Casimir bounds for spins 2 and 5/2 on a polyhedron of 2 triangles, 1 quadrilateral and 8 pentagons

Sites 1…6, 8, 10…16 have spin s = 2; sites 7, 9 have spin s = 5/2. H = Σ J Sᵢ·Sⱼ over 25 bonds:
J = 2 on 4–9, 6–7, 7–8, 7–10, 7–15, 8–9, 9–10, 9–13
J = 1 on the path 1–2–…–6, the path 10–11–…–16, 1–3, 1–8, 2–6, 5–14, 11–16, 12–16
Bound E₀, the lowest of its 2.2×10¹¹ energies, by splitting H into solvable pieces.

Bounds, including those in the coupled state's steps, are rounded outwards (lower ones down, upper ones up). Gaps, the slack and its shares come from the printed numbers.

If H is a sum of pieces, E₀ is at least the sum of their lowest eigenvalues. S(A) sums the spins on the sites A, so S(A)² = Σ s(s+1) + 2Σ Sᵢ·Sⱼ. Two such spins of sizes a and b, coupled to c (written a ⊗ b → c), have S(A)·S(B) = [c(c+1) − a(a+1) − b(b+1)]/2. Images are under the 4 symmetries generated by (2 3)(4 6)(7 9)(12 16)(13 15) and (1 11)(2 16)(3 12)(4 13)(5 14)(6 15)(8 10).

Minimizing each bond, E₀ ≥ −17×2×(2 + 1) − 8×2×2×(5/2 + 1) = −214. That would need S₇·S(6,8,10,15) = −4×7 = −28, below its minimum −22.5.

A star is a site with some of its neighbours. A linear program shares the couplings among stars:
  1.5 S₇·S(6,8,10,15) ≥ −1.5×(5/2)×(8 + 1) = −33.75; likewise S₉·S(4,8,10,13)
  0.5 S₁·S(2,3,8) ≥ −0.5×2×(6 + 1) = −7; likewise S₁₁·S(10,12,16)
  0.5 S₂·S(1,3,6) ≥ −0.5×2×(6 + 1) = −7; likewise S₃·S(1,2,4), S₁₂·S(11,13,16) and S₁₆·S(11,12,15)
  0.5 S₄·S(3,5,9) ≥ −0.5×2×(13/2 + 1) = −7.5; likewise S₆·S(2,5,7), S₁₃·S(9,12,14) and S₁₅·S(7,14,16)
  0.5 S₅·S(4,6,14) ≥ −0.5×2×(6 + 1) = −7; likewise S₁₄·S(5,13,15)
  0.5 S₈·S(1,7,9) ≥ −0.5×2×(7 + 1) = −8; likewise S₁₀·S(7,9,11)
Pairs in several pieces get their full J: 2×0.5 = 1 on 1–2, 1–8, 2–3, 2–6, 4–5, 5–14; 1.5 + 0.5 = 2 on 4–9, 7–8 (and pairs equivalent by symmetry). So E₀ ≥ −2×33.75 − 2×7 − 4×7 − 4×7.5 − 2×7 − 2×8 = −169.5. No weights do better: ⟨Sᵢ·Sⱼ⟩ = −4 on 1–2, 4–5; −6 on 1–8, 5–14; −5.25 on 2–3; −4.75 on 2–6; −6.25 on 4–9; −5 on 7–8 (and images) obeys all such inequalities at this energy. But it makes S(1,2,3)² = 18 + 2×(−2×4 − 5.25) = −8.5, below its minimum 0.

Adding triangles:
  S₇·S(6,8,10,15) ≥ −(5/2)×(8 + 1) = −22.5; likewise S₉·S(4,8,10,13)
  S₄·S(3,5,9) ≥ −2×(13/2 + 1) = −15; likewise S₆·S(2,5,7), S₁₃·S(9,12,14) and S₁₅·S(7,14,16)
  S₈·S(1,7,9) ≥ −2×(7 + 1) = −16; likewise S₁₀·S(7,9,11)
  0.5 S(1,2,3)² ≥ 0; likewise S(11,12,16)²
  S₅·S₁₄ ≥ −2×(2 + 1) = −6
Pairs in several pieces get their full J: 2×1 = 2 on 4–9, 7–8 (and pairs equivalent by symmetry). Subtract the squares' s(s+1) terms, 3×6 = 18. So E₀ ≥ −2×22.5 − 4×15 − 2×16 − 6 − 18 = −161. Bicliques such as S(7,9)·S(8,10) gain nothing.

Any state's mean energy bounds E₀ from above. A collinear state with 2, 3, 5, 7, 9, 11, 12, 14 down frustrates 1–8, 2–3, 5–14, 11–12, 15–16 and gives −8×10 − 12×4 + 5×4 = −108. In a coupled state Sᵢ acts as gᵢS(A) (projection theorem), with g = 1 at first. Joining A to B adds the energy K times the product S(A)·S(B), where K = Σ J gᵢgⱼ over the bonds between them:
  Align S(3,5,9) to 13/2: g = 4/13 for s = 2 and 5/13 for s = 5/2.
  Align S(6,8,10,15) to 8: g = 1/4.
  S(3,5,9) with S₄, 13/2 ⊗ 2 → 9/2: product (24.75 − 48.75 − 6)/2 = −15, K = 2×1×(4/13) + 2×(5/13) = 18/13, energy −270/13; g scales by (48.75 − 15)/24.75 = 15/11 and −4/11.
  S₁₁ with S₁₆, 2 ⊗ 2 → 3: product (12 − 6 − 6)/2 = 0, K = 1, energy 0; g scales by 1/2 and 1/2.
  S(11,16) with S₁₂, 3 ⊗ 2 → 1: product (2 − 12 − 6)/2 = −8, K = 2×1×(1/2) = 1, energy −8; g scales by (12 − 8)/2 = 2 and −1.
  S(3,4,5,9) with S₁₄, 9/2 ⊗ 2 → 13/2: product (48.75 − 24.75 − 6)/2 = 9, K = 1×(60/143) = 60/143, energy 540/143; g scales by (24.75 + 9)/48.75 = 9/13 and 4/13.
  S(3,4,5,9,14) with S₁₃, 13/2 ⊗ 2 → 9/2: product (24.75 − 48.75 − 6)/2 = −15, K = 2×(675/1859) + 1×(4/13) = 1922/1859, energy < −15.508; g scales by (48.75 − 15)/24.75 = 15/11 and −4/11.
  S₁ with S₂, 2 ⊗ 2 → 0: product (0 − 6 − 6)/2 = −6, K = 1, energy −6.
  S(6,8,10,15) with S(11,12,16), 8 ⊗ 1 → 7: product (56 − 72 − 2)/2 = −9, K = 2×1×(1/4) = 0.5, energy −4.5; g scales by (72 − 9)/56 = 9/8 and −1/8.
  S(3,4,5,9,13,14) with S₇, 9/2 ⊗ 5/2 → 7: product (56 − 24.75 − 8.75)/2 = 11.25, K = 0, energy 0; g scales by (24.75 + 11.25)/56 = 9/14 and 5/14.
  S(3,4,5,7,9,13,14) with S(6,8,10,11,12,15,16), 7 ⊗ 7 → 0: product (0 − 56 − 56)/2 = −56, K = 1×(36450/143143)×(9/32) + 4×2×(9/32)×(5/14) + 2×2×(9/32)×(91125/286286) + 1×(−18/77)×(1/8) + 1×(270/1001)×(9/32) > 1.27991, energy < −71.674.
So E₀ ≤ −270/13 − 8 + 540/143 − 15.508 − 6 − 4.5 − 71.674 < −122.67, with S = 0.

method | certified E₀ | relative gap to −130.29
25 bonds | ≥ −214.00 | 64%
+ 78 stars | ≥ −169.50 | 30%
+ 2 triangles | ≥ −161.00 | 24%
+ 1 biclique | ≥ −161.00 | 24%
+ mixtures of S(A)², S(B)², S(A)·S(B) on pairs, ≤ 6 connected sites, stars or bicliques (0.5 s) | ≥ −145.56 | 12%
SDP, ⟨O†O⟩ ≥ 0 for O linear in the spins (39 moments, <0.1 s) | ≥ −166.54 | 28%
SDP, O quadratic (1965 moments, 8 s) | ≥ −133.19 | 2.2%
collinear | ≤ −108.00 | 17%
coupled | ≤ −122.67 | 5.8%
matrix-product state (80 multiplets kept, S = 0, 8 s) | ≤ −130.29 | 0

Uncertified ⟨Sᵢ·Sⱼ⟩, averaged over images, in the matrix-product state (coupled state in brackets): −2.73 (−2.50) on 1–2, −1.94 (−1.13) on 1–8, −0.86 (−2.00) on 2–3, −3.39 (−1.31) on 2–6, −3.92 (−4.37) on 4–5, −5.00 (−5.62) on 4–9, −1.27 (3.78) on 5–14, −5.41 (−5.32) on 7–8. The last split's slack, −130.29 + 161 = 30.71, divides among its pieces by how far their means in that state (from unrounded correlations) exceed their minima:
piece | mean | minimum | share with images
S₄·S(3,5,9) | −12.3 | −15 | 35%
S₈·S(1,7,9) | −12.76 | −16 | 21%
0.5 S(1,2,3)² | 2.7 | 0 | 18%
S₅·S₁₄ | −1.3 | −6 | 15%
S₇·S(6,8,10,15) | −20.8 | −22.5 | 11%